Delsarte–Yudin bounds for 37 pure states on ℂP² with the Coulomb repulsion 1/r

N = 37 pure states of a system with 3 levels act as classical particles. Unit vectors x and y have the distance r = √(1 − |⟨x,y⟩|²). The energy E sums 1/r over all 666 pairs, and E₀ is its minimum.

Bounds are rounded outwards (lower ones down, upper ones up). Gaps come from the printed bounds, and shares of the gap are rounded so that they add up.

With t = |⟨x,y⟩|², a pair has f(t) = 1/(1 − t)^(1/2). The zonal polynomials of ℂP² are P₁ = (3t − 1)/2, P₂ = (10t² − 8t + 1)/3, P₃ = (35t³ − 45t² + 15t − 1)/4, P₄ = (126t⁴ − 224t³ + 126t² − 24t + 1)/5, P₅ = (462t⁵ − 1050t⁴ + 840t³ − 280t² + 35t − 1)/6, … By the addition theorem, each structure factor S_k = 1 + (2/37) Σ_pairs P_k(t) is a sum of squares. For h = Σ c_k P_k,
E = 684.5 c₀ − 18.5 h(1) + Σ_pairs (f − h) + 18.5 Σ_(k≥1) c_k S_k,
so E₀ ≥ 684.5 c₀ − 18.5 h(1) if h ≤ f and c₁, c₂, … ≥ 0.

Where should h touch f? The uniform moments are ⟨t^j⟩ = 1/3, 1/6, 1/10, 1/15, 1/21, … If S₁ to S_m vanished, a particle's 36 partners would have Σ t^j = 37⟨t^j⟩ − 1 = 34/3, 31/6, 27/10, 22/15, 16/21, … up to j = m. Rule m, the Gauss or Radau quadrature for these sums, puts w partners at each root t of a polynomial. As f's derivatives are nonnegative, its Hermite interpolant there is an h ≤ f. Each has c_k ≥ 0, and proves E₀ ≥ 18.5 Σ w f. The last column is the rule's own 1 + Σ w P_(m+1)(t), which no real configuration can make negative. All entries are calculated from the unrounded t and w.
m | polynomial | t (w) | f(t) | lower bound | S_(m+1)
1 | 54t − 17 | 0.315 (36) | 1.208 | 804.5 | −5.3
2 | t(68t − 31) | 0 (11.14), 0.456 (24.86) | 1.000, 1.356 | 829.57 | −3.0
3 | 280t² − 188t + 19 | 0.124 (19.78), 0.547 (16.22) | 1.068, 1.487 | 837.060 | −0.11
4 | t(95t² − 65t + 7) | 0 (0.88), 0.134 (19.2), 0.550 (15.92) | 1.000, 1.075, 1.491 | 837.177 | 3.3
At m = 5, 35t³ + 315t² − 225t + 23 has a root outside (0, 1). Rule 4 has S₆ = 0.70, S₇ = −0.35, S₈ = 1.7, S₉ = 0.92, S₁₀ = 1.5.

For an explicit h of degree 4, round the nodes to 0, 0.15, 0.15, 0.55, 0.55 (doubled where h is tangent). Calculated unrounded and shown to 6 decimals, f's divided differences are
order 0: 1, 1.084652, 1.084652, 1.490712, 1.490712
order 1: 0.564349, 0.638031, 1.015149, 1.656347
order 2: 0.491214, 0.942796, 1.602994
order 3: 0.821058, 1.650493
order 4: 1.508065
h = 1 + 0.564349t + 0.491214t(t − 0.15) + 0.821058t(t − 0.15)² + 1.508065t(t − 0.15)²(t − 0.55)
= 1 + 0.490478t + 0.527659t² − 0.460797t³ + 1.508065t⁴
= 1.305894 + 0.883685 P₁ + 0.562244 P₂ + 0.253738 P₃ + 0.059844 P₄.
Here f − h = t(t − 0.15)²(t − 0.55)² f⁽⁵⁾(ξ)/120 ≥ 0, h(1) = 3.065405 and E₀ ≥ 837.17.

Rule 4 violates S₇ ≥ 0. Linear programs go further, with h ≤ f proved in interval arithmetic.
degree | k > 4 held at S_k ≈ 0 | nearest shells t (w) with w ≥ 0.01, uncertified | lower bound | next S_k ≤ −0.002 (k ≤ 18) | seconds
7 | 7 | 0.095 (10.36), 0.167 (9.84), 0.551 (15.8) | 837.193 | – | 0.05

The best of 1000 numerical descents has, numerically, 21 kinds of site, with t from 0.024 to 0.672. Its verified energy gives 837.193 ≤ E₀ ≤ 837.660. Random positions average 888.00, so the correlation energy (the amount that the upper bound saves) is 50.34. Relative to the correlation energy, the gap is 66% at degree 1, 16% at 2, 1.2% at 3, 0.96% at 4 and 0.93% at 7.

Of the remaining gap of 0.467, Σ (f − h) supplies 31.9% (all shares are uncertified, and from unrounded values). Here the trial's pairs are assigned to the relaxed optimum's nearest shell in t:
r | partners, relaxed | partners, trial | share of gap
0.670 | 15.8 | 16.11 | 30.7%
0.913 | 9.84 | 7.68 | 0.9%
0.951 | 10.4 | 12.22 | 0.3%
The S_k supply 68.1%. Forbidding P_k at degree 7 adds the last column to the relative gap. A 0 means zero within the solvers' tolerance.
k | c_k | relaxed S_k | trial S_k | share of gap | loss
1 | 0.886 | 0 | 4.8×10⁻⁶ | under 0.1% | 283%
2 | 0.567 | 0 | 0.0010 | 2.3% | 55%
3 | 0.260 | 0 | 0.010 | 10.3% | 15%
4 | 0.0634 | 0 | 0.20 | 50.3% | 0.19%
5 | 0 | 3.3 | 3.0 | 0% | 0
6 | 0 | 0.53 | 0.47 | 0% | 0
7 | 0.00397 | 0 | 0.33 | 5.2% | 0.032%

No slack term can exceed the gap, so a ground state has every r ≥ 0.34 (by interval bounds on the last f − h; the trial's least is 0.573) and S₁ ≤ 0.467/(18.5c₁) ≤ 0.029.